Weighted Anderson clusters for a spin-(3/2, ½, ½, 3/2) Heisenberg strip with four sites, one triangle and one pentagon per cell

Each cell n ∈ ℤ has spins aₙ, bₙ, cₙ and dₙ of lengths 3/2, ½, ½ and 3/2 (ħ = 1), and

H = Σₙ [aₙ·bₙ + bₙ·dₙ + aₙ·dₙ + cₙ·aₙ₊₁ + dₙ·cₙ₊₁ + cₙ·cₙ₊₁].

Bound the ground-state energy per cell, e, by sharing each coupling among its copies in a finite cluster, equally and then optimally.

Gaps come from the printed, rounded bounds.

If the translates of K add up to H, then e is at least K's lowest level. All bounds are verified and rounded outwards. On the consecutive sites c₁, d₁, a₂, b₂, c₂, d₂ (written c₁…d₂), equal shares give

K = a₂·b₂ + b₂·d₂ + a₂·d₂ + c₁·a₂ + d₁·c₂ + c₁·c₂.

The lowest sectors of K begin at −5.601 for total spin 0 (8 multiplets), −6.327 for 1 (21), −5.920 for 2 (25) and −4.010 for 3 (20). So e ≥ −6.327.

On c₁…a₃, equal shares give

K = a₂·b₂ + b₂·d₂ + a₂·d₂ + (1/2) (c₁·a₂ + c₂·a₃) + d₁·c₂ + c₁·c₂.

The lowest sectors of K begin at −5.482 for total spin ½ (46 multiplets), −5.731 for 3/2 (74), −6.0312 for 5/2 (78) and −5.805 for 7/2 (62). So e ≥ −6.032.

The lowest multiplet has ⟨c₁·a₂⟩ = −1.13 and ⟨c₂·a₃⟩ = −0.77. To first order, moving part of a positive coupling to a copy with a higher mean raises the level. Optimizing and rounding gives

K = a₂·b₂ + b₂·d₂ + a₂·d₂ + 0.25 c₁·a₂ + 0.75 c₂·a₃ + d₁·c₂ + c₁·c₂.

The lowest sectors of K begin at −5.168 for total spin ½, −5.557 for 3/2, −5.970 for 5/2 and −5.862 for 7/2. So e ≥ −5.970. This cluster's −5.966 in the table below uses the shares before rounding.

Matrix-product states of bond dimension χ give e ≤ −4.587 (χ = 2), −5.035 (χ = 4), −5.297 (χ = 8), −5.388 (χ = 16), −5.410 (χ = 32) and −5.419 (χ = 48). For 8 of the 11 clusters tried, picked by their results, the table has the lower bound with equal shares, that level's total spin, and the bound with optimized shares. A gap is the distance to −5.419 as a fraction of |e| ≈ 5.419.

cluster | spins | states | equal shares | total spin | gap | optimized | gap | time
c₁…d₂ | 6 | 512 | −6.327 | 1 | 17% | −6.327 | 17% | 0.01 s
c₁…a₃ | 7 | 2048 | −6.032 | 5/2 | 11% | −5.966 | 10% | 0.04 s
a₁…d₂ | 8 | 4096 | −6.326 | 0 | 17% | −6.087 | 12% | 0.05 s
b₁…a₃ | 8 | 4096 | −6.760 | 3 | 25% | −5.957 | 9.9% | 0.09 s
c₁…b₃ | 8 | 4096 | −6.976 | 2 | 29% | −5.966 | 10% | 0.08 s
d₁…c₃ | 8 | 4096 | −6.760 | 3 | 25% | −5.957 | 9.9% | 0.09 s
c₁…c₃ | 9 | 8192 | −6.632 | 5/2 | 22% | −5.771 | 6.5% | 0.2 s
b₁…c₃ | 10 | 16384 | −6.783 | 2 | 25% | −5.771 | 6.5% | 0.5 s

So −5.771 ≤ e ≤ −5.419. The lower bound comes from the row c₁…c₃, whose shares are listed below.

On c₁…c₃, the rounded shares below, listed from left to right, prove e ≥ −5.771. At the optimum, some state of the lowest level gives all copies of a term one mean. The means are uncertified.

term | copies' means at equal shares | new shares | common mean at the optimum | trial state
aₙ·bₙ | 0.70, −1.24 | 1, 0 | −0.284 | −1.149
bₙ·dₙ | −1.15 | 1 | −0.284 | 0.573
aₙ·dₙ | −3.17 | 1 | −3.100 | −3.030
cₙ·aₙ₊₁ | −1.19, −0.94 | 0.42, 0.58 | −0.978 | −0.709
dₙ·cₙ₊₁ | −0.97, −0.73 | 0.58, 0.42 | −0.978 | −1.032
cₙ·cₙ₊₁ | −0.03, −0.21 | 0.5, 0.5 | −0.147 | −0.071

With coupling J on cₙ·cₙ₊₁, the cluster c₁…a₃ has these rounded best shares. The upper bounds use χ ≤ 16.

J | equal-share bound | shares of cₙ·aₙ₊₁ | e ≥ | e ≤
0.25 | −5.929 | 0, 1 | −5.800 | −5.359
0.5 | −5.949 | 0.1, 0.9 | −5.839 | −5.365
1.5 | −6.169 | 0.25, 0.75 | −6.132 | −5.428
2 | −6.354 | 0.25, 0.75 | −6.335 | −5.491